Completing the square for Li₂H₃⁸⁺ as a trigonal umbrella

Nucleus 1 (charge 3) is at (0,0,0); nuclei 2–4 (charge 1) are at height z = −0.24, 0.36 from the z axis, at azimuths 0°, 120° and 240°; nucleus 5 (charge 3) is at (0,0,0.72). They are held fixed. An electron in ℝ³, at distances r₁, …, r₅ from them, has H = −½Δ − 3/r₁ − 1/r₂ − 1/r₃ − 1/r₄ − 3/r₅ in atomic units. We bound its ground energy E from below by an inequality that holds point by point.

Bounds are rounded outwards (lower ones down, upper ones up), and the proved floor on W also leaves a small margin. Gaps, and the percentages of them closed, come from the printed numbers.

For any real vector field F, ‖∇ψ + Fψ‖² ≥ 0 shows that E is at least the infimum of W = V + ½div F − ½|F|², V being H's potential. With unit vectors uᵢ pointing away from the nuclei, div uᵢ = 2/rᵢ. So F = 3u₁ + u₂ + u₃ + u₄ + 3u₅ cancels V exactly, but reaches |F| = 9 far away and proves only E ≥ −40.5.

The point group C₃v makes the sites within {2–4} equivalent. The distances are
site | to 1 | to 2 | to 3 | to 4 | to 5
1 | 0 | 0.433 | 0.433 | 0.433 | 0.72
2 | 0.433 | 0 | 0.624 | 0.624 | 1.03
5 | 0.72 | 1.03 | 1.03 | 1.03 | 0

Keep those cusps but let F = Σ fᵢuᵢ weaken with tᵢ = rᵢ/(rᵢ + 0.6). Then V + ½div F = Σ [(fᵢ − Zᵢ)/rᵢ + ½uᵢ·∇fᵢ], Zᵢ being the charges. Tuning the coefficients, and then searching among round ones nearby, gives
f₁ = 3 + t₁ − t₁² + 2.5t₁(t₂+t₃+t₄) + 5t₁t₅,
f₂ = 1 − 3.5t₂ − 5.5t₂² + 3.5t₂t₁ + 0.5t₂(t₃+t₄) + 1.5t₂t₅,
f₅ = 3 − 3.5t₅ − 8t₅² + 5t₅t₁ − 0.5t₅(t₂+t₃+t₄),
and the others by symmetry. Far away every t is 1, so Σ fᵢ = 15.5 + 3×(−2) + (−5) = 4.5 and W = −10.125. At some nearer points, in floating point, with W from the two rounded columns before it:
point | all tᵢ | all fᵢ | V + ½div F | ½F² | W
midway 1–2 | 0.27 0.27 0.45 0.45 0.59 | 4.75 0.29 −0.71 −0.71 −1.40 | −10.085 | 3.879 | −13.964
midway 2–3 | 0.33 0.34 0.34 0.47 0.62 | 5.22 0.02 0.02 −0.74 −1.56 | −9.257 | 5.698 | −14.955
midway 1–5 | 0.38 0.54 0.54 0.54 0.38 | 5.45 −1.18 −1.18 −1.18 0.96 | −12.297 | 1.060 | −13.357
midway 2–5 | 0.33 0.46 0.53 0.53 0.46 | 5.26 −0.68 −1.15 −1.15 0.11 | −10.712 | 4.111 | −14.823
0.6 beyond 2, seen from the centroid | 0.63 0.50 0.65 0.65 0.72 | 8.37 −0.15 −1.11 −1.11 −2.06 | −3.943 | 9.151 | −13.094
At a nucleus W stays finite, but can depend on the direction of approach: −15.11 ± 0.57 at 1, −11.74 ± 2.34 at 2 and −13.57 ± 2.12 at 5. The lowest value that a search finds is −15.693, at nucleus 5. Points prove nothing between them, so interval arithmetic covers space, up to symmetry, with about 80000 boxes, and proves W ≥ −15.71 in all of them and beyond. Hence E ≥ −15.71.

W is concave in the coefficients, so tuning them is a convex problem. The proved floors below come from unrounded coefficients, tuned with a penalty on their size and a margin far away to spare boxes; the last column is the optimum without those, on sample points and uncertified. If ten million boxes give no proof, the penalty is raised, and the table counts only the last try. Gaps are measured from the top of −14.8611 ≤ E ≤ −14.8515, which 16 Sturmian shells give in 2.0 s.
terms in fᵢ | coefficients | E ≥ | gap/(−E) | boxes | time | optimum
tᵢ | 3 | −22.6 | 52% | 2000 | 0.2 s | −22.5
up to tᵢ² | 6 | −17 | 14% | 40000 | 0.4 s | −16.9
up to tᵢ⁴ | 12 | −16.6 | 12% | 1000000 | 1.7 s | −16.4
up to tᵢ², tᵢtⱼ | 13 | −15.29 | 3.0% | 4000000 | 12 s | −15.27
up to tᵢ³, tᵢtⱼ | 16 | −15.05 | 1.3% | 2000000 | 5.8 s | −15.04
up to tᵢ⁴, tᵢtⱼ, tᵢ²tⱼ, tᵢtⱼ² | 33 | −14.956 | 0.70% | 7000000 | 22 s | −14.892

From the optimum −16.9, two more powers of tᵢ close 24% of the gap, and the products tᵢtⱼ instead close 80%. Leaving out one product and its symmetric partners lowers the optimum −15.27 to −15.79 for t₁t₅ (0.72 apart) and −15.52 for t₁t₂ (0.433 apart), but widens the fourth row's optimal gap by under a fifth for t₂t₃ (0.624 apart) or t₂t₅ (1.03 apart).